Weighted clusters for the spin-1 Heisenberg model on a planar tiling (3³; 3⁹), J = (0.3, 1)

Spins 1 sit on an infinite planar tiling with the polygons (3³; 3⁹) around its vertices. Its 2D cell has two sites (A, B), and A(1,0) is A shifted by (1,0) cells. Each cell's six bonds form two symmetry classes:
class 1, J₁ = 0.3: A–A(1,0), A–A(0,1), A–A(1,−1) (making a connected net)
class 2, J₂ = 1: A–B, A–B(−1,0), A–B(0,−1) (making a connected net)
H = Σ J Sᵢ·Sⱼ counts each bond once, with ħ = 1. Bound the ground-state energy per site, e.

Bounds are rounded outwards (lower ones down, upper ones up), and a tiny safety margin can shift even round values. Gaps and percentages come from the printed numbers.

Let c₁, c₂ be the means of ⟨S·S⟩ over each class. Then e = 0.45 c₁ + 1.5 c₂. Adding angular momenta shows 3c₂ ≥ −4 on a three-arm star (A, B, B(−1,0), B(0,−1)) and 3c₁ + 3c₂ ≥ −4 on a tetrahedron (A, B, A(1,0), A(0,1)). Multiplying by 0.35 and 0.15 and summing gives e ≥ −2.0000.

Any state bounds e from above. These repeat a unit along the given cell vectors, perhaps with commuting or disjoint gates on top, so that interval arithmetic can evaluate them on the infinite lattice.
optimized unit | repeated by | e ≤
two unentangled spins | (1,0) (0,1) | −1.05 + 10⁻⁶
two spins with 6 commuting gates exp(−iθSᶻSᶻ), one a bond, in local axes | (1,0) (0,1) | −1.3845
one 10-site cluster | (2,−3) (1,1) | −1.3812
one 10-site cluster joined by two 3-site and two 2-site gates | (2,−3) (1,1) | −1.4741

For Anderson's cluster bound, spread one cell's total couplings, 0.9 for c₁ and 3 for c₂, over the matching terms in a cluster, to make an operator W. Averaged over its symmetry copies, ⟨W⟩ = 2e in the ground state, so e ≥ λ/2 for its lowest eigenvalue λ. The weights can be tuned, and other terms added with weights that cancel over equivalent places, since neither changes that average. These are six of 44 clusters tried with tuned weights, each the best trade-off of bound and simplicity in its size range, except V, picked as a weaker contrast:
I, B with its three neighbours: B, A, A(1,0), A(0,1)
II, B with its three neighbours and one further site: B, A, A(1,0), A(0,1), A(1,1)
III, a class-1 triangle with four of its 15 neighbours: A, A(1,0), A(1,−1), B, B(1,−1), A(0,1), A(2,−1)
IV, a class-2 bond with six of its eight neighbours: A, B, A(−1,0), A(0,−1), B(−1,0), B(0,−1), A(1,−1), A(−1,1)
V, a class-1 bond with six of its 13 neighbours: A, A(1,0), A(0,1), A(1,−1), B(0,−1), B(1,−1), A(1,1), A(−1,1)
VI, A with its nine neighbours: A, B, B(−1,0), B(0,−1), A(1,0), A(−1,0), A(0,1), A(0,−1), A(1,−1), A(−1,1)

The table has certified lower bounds on e, with the number of free weights in brackets. The gap is from a row's best bound to the best trial state's energy, relative to that energy's magnitude, 1.4741.
cluster | sites | bonds by class | equal weights | tuned weights | added pair terms | added four-site terms | gap | seconds
I | 4 | 3+3 | −1.5501 | none free | none free | none free | 5.2% | <0.1
II | 5 | 5+3 | −1.9811 | −1.5425 (3) | −1.5414 (6) | −1.5414 (7) | 4.6% | 0.2
III | 7 | 7+6 | −1.6392 | −1.5378 (5) | −1.5369 (10) | −1.5366 (17) | 4.2% | 0.8
IV | 8 | 7+7 | −1.7524 | −1.5344 (6) | −1.5188 (18) | −1.5160 (44) | 2.8% | 3
V | 8 | 9+4 | −2.2684 | −1.8130 (5) | −1.8058 (16) | −1.8028 (33) | 22% | 2
VI | 10 | 12+9 | −1.6720 | −1.5173 (3) | −1.5146 (6) | not run | 2.7% | 28
On VI, tuned weights close 78% of the gap from −1.6720 and added pair terms 1.4%. The 7 sites of III beat the 8 of V by 0.2662.

Number the sites of VI from 1 to 10. Each row's terms share its weight evenly.
for | terms | equal weight | mean in a ground state of that W | tuned weight
c₁ | 1–5, 1–6, 1–7, 1–8, 1–9, 1–10 | 0.45 | 0.326 | 0.59
c₁ | 5–7, 6–10, 8–9 | 0.225 | 0.718 | 0.31
c₁ | 5–9, 6–8, 7–10 | 0.225 | −1.128 | 0
c₂ | 1–2, 1–3, 1–4 | 1 | −0.851 | 1.28
c₂ | 2–5, 2–7, 3–6, 3–10, 4–8, 4–9 | 2 | −1.274 | 1.72
Equal weights let c₁ be −1.128 on 5–9 but 0.718 on the equivalent 5–7. Tuning gives these two terms the weights 0 and 0.10, and both means become 0.703 in a mixture of the tuned W's lowest states. For total Sᶻ = 2, 3, 4, 5, 6, W's lowest levels are −3.0355, −3.0355, −3.0355, −2.4388, −1.7718, and no other sector goes below the least of them. With these rounded weights, interval Cholesky factorization proves W ≥ −3.0356, so e ≥ −1.5178. The table's −1.5173 comes from a separate certificate, with the weights tuned to seven decimals.

That optimum still tells apart operators that the lattice makes equivalent. Added terms equalize the set below, the best of up to four tried, using two of the three further free weights.
added terms | mean beforehand | weight
(S·S)² on 1–5, 1–6, 1–7, 1–8, 1–9, 1–10 | 1.032 | 0.06
(S·S)² on 5–7, 6–10, 8–9 | 1.000 | −0.162
(S·S)² on 5–9, 6–8, 7–10 | 1.040 | 0.102
The five earlier weights are now 0.563, 0.32, 0.017, 1.288, 1.712. With this rounding, W ≥ −3.0293, so e ≥ −1.5147, a gain of 0.0031. The table's −1.5146 comes from a separate certificate, with all six free weights tuned to seven decimals.

The best lower bound is the table's entry for VI with added pair terms, whose certificate isn't printed. So −1.5146 ≤ e ≤ −1.4741, which is 0.4241 to 0.4646 below the unentangled state's −1.05.
uncertified mean | optimum of cluster VI | best trial state | difference × coefficient in e
c₁ | 0.7150 | 0.6805 | −0.0155
c₂ | −1.2242 | −1.1869 | 0.0560
The last column adds up to 0.0405, which is cluster VI's gap.

Retuning cluster IV, without added terms, at other values of J₁ gives these bounds, beside its uncertified means:
J₁ | e ≥ | c₁ | c₂
−0.3 | −2.3398 | 0.95 | −1.28
−0.1 | −2.0594 | 0.92 | −1.28
0.1 | −1.7884 | 0.88 | −1.28
0.5 | −1.4495 | 0.02 | −0.98
0.7 | −1.5071 | −0.30 | −0.79
1.1 | −1.7574 | −0.49 | −0.63
Used as a trial state at another J₁, the original ground state has energy e + (1.5 c₁)(J₁ − 0.3), which can't be below that row's bound. Since e ≤ −1.4741, J₁ = 0.5 gives c₁ ≥ (−1.4495 + 1.4741)/0.3 ≥ 0.082 and J₁ = −0.3 gives c₁ ≤ (−2.3398 + 1.4741)/(−0.9) ≤ 0.962.